Forces and potentials from energy bounds for ¹Σ⁺ and ³Σ⁺ in He₂H³⁺ (line with spacings R and 2R, R = 1.25 bohr)

Two electrons move in the continuum around fixed nuclei: He(1), He(2) and H lie on a line in that order, with spacings R and 2R, where R = 1.25. In atomic units Ĥ = h₁ + h₂ + 1/r₁₂, with h = −∇²/2 − 2/r_He(1) − 2/r_He(2) − 1/r_H. Energies omit the nuclear repulsion, 4/1.25 + 2/2.5 + 2/3.75 ≈ 4.533. The point group is C∞v, of whose rotations about the z axis only multiples of 45° are used to sort the states. In each of the sectors ¹Σ⁺ (totally symmetric) and ³Σ⁺, the levels are E₀ ≤ E₁ ≤ …, with each multiplet counted once. What does an enclosure of E₀ prove about the exact state?

Bounds are rounded outwards (lower ones and ρ down, upper ones up), and the factor 2λ + 2c − s is rounded up. Relative widths come from the printed numbers.

Certified lower bounds on the levels of h include −4.307 (1σ), −3.113 (2σ), −1.889 (3σ) and −1.531 (4σ). Their sums bound the levels of Ĥ, as the repulsion is positive. Bazley's projection, 1/r₁₂ ≥ (Q r₁₂ Q)⁻¹ with Q spanned by the pairs of 38 orbitals, restores part of it:

sector | some low configurations without repulsion | Bazley's E₀ ≥ | Bazley's E₁ ≥
¹Σ⁺ | (1σ)² −8.614, 1σ 2σ −7.420, (2σ)² −6.226 | −7.591 | −6.304
³Σ⁺ | 1σ 2σ −7.420, 1σ 3σ −6.196, 1σ 4σ −5.838 | −6.735 | −5.797

A normalized ψ of K correlated Gaussians has λ = ⟨Ĥ⟩ and r = (Ĥ − λ)ψ. Even with half its kinetic energy, h is certified to stay above −6.7. So with T the electrons' kinetic energy and any s > 0, Ĥ + c ≥ (T + s)/2 for c = 13.4 + s/2. Given ρ ≤ E₁ and μ ≥ ⟨r|(Ĥ + c)⁻¹|r⟩, the weighted Temple inequality bounds λ − E₀ by ε = μ(ρ + c)/(ρ − λ). Where Bazley's bound on E₀ is closer, ε is the distance to that. The part χ of ψ orthogonal to the exact state lies above ρ and has ⟨χ|Ĥ − E₀|χ⟩ ≤ ε, so ‖χ‖² ≤ b = ε/(ρ − λ) and ⟨χ|T|χ⟩ ≤ τ = 2ε + (2λ + 2c − s)b. By hydrogen's inequality ⟨χ|1/r|χ⟩ ≤ ‖χ‖‖∇χ‖, its 1/r₁₂ is at most √(bτ), and its Σ1/r over both electrons twice that. For an operator A ≥ 0, √⟨A⟩ obeys the triangle inequality, so the exact mean lies between the two values (√⟨ψ|A|ψ⟩ ± √⟨χ|A|χ⟩)², once the larger is divided by 1 − b. Each step is rounded outwards, with μ covering the rounding of λ, and each ± has one more unit in its last digit for the rounding of the root before it.

¹Σ⁺ has ρ = −6.304, s = 2 and c = 14.4. Some smaller bases give:

K | λ | μ | ε | b | τ | √(T in ψ) ± √τ | exact T
32 | −7.5394 | 0.00262 | 0.0172 | 0.0140 | 0.199 | 1.944 ± 0.448 | [2.2, 5.9]
64 | −7.54036 | 0.000304 | 0.00200 | 0.00162 | 0.0230 | 1.944 ± 0.153 | [3.2, 4.5]
128 | −7.540469 | 2.35×10⁻⁵ | 0.000154 | 0.000125 | 0.00178 | 1.9438 ± 0.0423 | [3.61, 3.95]

At K = 256 (48 s), λ = −7.5404774 and μ = 2.04×10⁻⁶. Rounding up, ε = 0.0000134, b = 0.0000134/1.2364774 = 1.09×10⁻⁵, τ = 2·0.0000134 + 11.72·1.09×10⁻⁵ = 0.000155 and √(bτ) = 4.12×10⁻⁵.

A | mean in ψ | its root ± √(bound in χ) | exact mean | relative width
T | 3.77853 | 1.9438 ± 0.0126 | [3.729, 3.828] | 2.6%
1/r₁₂ | 0.975440 | 0.98764 ± 0.00643 | [0.962, 0.989] | 2.8%
Σ1/r_He(1) | 2.813013 | 1.67720 ± 0.00909 | [2.782, 2.844] | 2.2%
Σ1/r_He(2) | 2.999760 | 1.73198 ± 0.00909 | [2.968, 3.032] | 2.1%
Σ1/r_H | 0.668904 | 0.81787 ± 0.00909 | [0.654, 0.684] | 4.5%

³Σ⁺ has ρ = −5.797, s = 2 and c = 14.4. Some smaller bases give:

K | λ | μ | ε | b | τ | √(T in ψ) ± √τ | exact T
32 | −6.7208 | 0.00301 | 0.0142 | 0.0154 | 0.235 | 2.185 ± 0.486 | [2.8, 7.3]
64 | −6.72200 | 0.000335 | 0.00312 | 0.00338 | 0.0514 | 2.185 ± 0.228 | [3.8, 5.9]
128 | −6.722118 | 3.29×10⁻⁵ | 0.000306 | 0.000331 | 0.00504 | 2.1846 ± 0.0711 | [4.46, 5.09]

At K = 256 (45 s), λ = −6.7221295 and μ = 4.18×10⁻⁶. Rounding up, ε = 0.0000389, b = 0.0000389/0.9251295 = 4.21×10⁻⁵, τ = 2·0.0000389 + 13.36·4.21×10⁻⁵ = 0.000641 and √(bτ) = 0.000165.

A | mean in ψ | its root ± √(bound in χ) | exact mean | relative width
T | 4.77256 | 2.1846 ± 0.0255 | [4.66, 4.89] | 4.8%
1/r₁₂ | 0.67358 | 0.8207 ± 0.0130 | [0.652, 0.696] | 6.5%
Σ1/r_He(1) | 2.86896 | 1.6938 ± 0.0183 | [2.80, 2.94] | 4.9%
Σ1/r_He(2) | 2.86998 | 1.6941 ± 0.0183 | [2.80, 2.94] | 4.9%
Σ1/r_H | 0.69040 | 0.8309 ± 0.0183 | [0.660, 0.722] | 9.0%

The total energy E is E₀ ∈ [λ − ε, λ] plus the centres' own [4.5333, 4.5334]. The virial theorem gives the force on a uniform stretch, −R dE/dR = E + ⟨T⟩:

state | E | E + ⟨T⟩ | dE/dR | the frame tends to
¹Σ⁺ | [−3.0072, −3.0070] | [0.7218, 0.8210] | [−0.657, −0.577] | expand
³Σ⁺ | [−2.1889, −2.1887] | [2.4711, 2.7013] | [−2.17, −1.97] | expand

The exact means are ordered (with overlapping ones in braces) as follows.
T: ¹Σ⁺ < ³Σ⁺
1/r₁₂: ³Σ⁺ < ¹Σ⁺
Σ1/r_He(1): {¹Σ⁺, ³Σ⁺}
Σ1/r_He(2): ³Σ⁺ < ¹Σ⁺
Σ1/r_H: {¹Σ⁺, ³Σ⁺}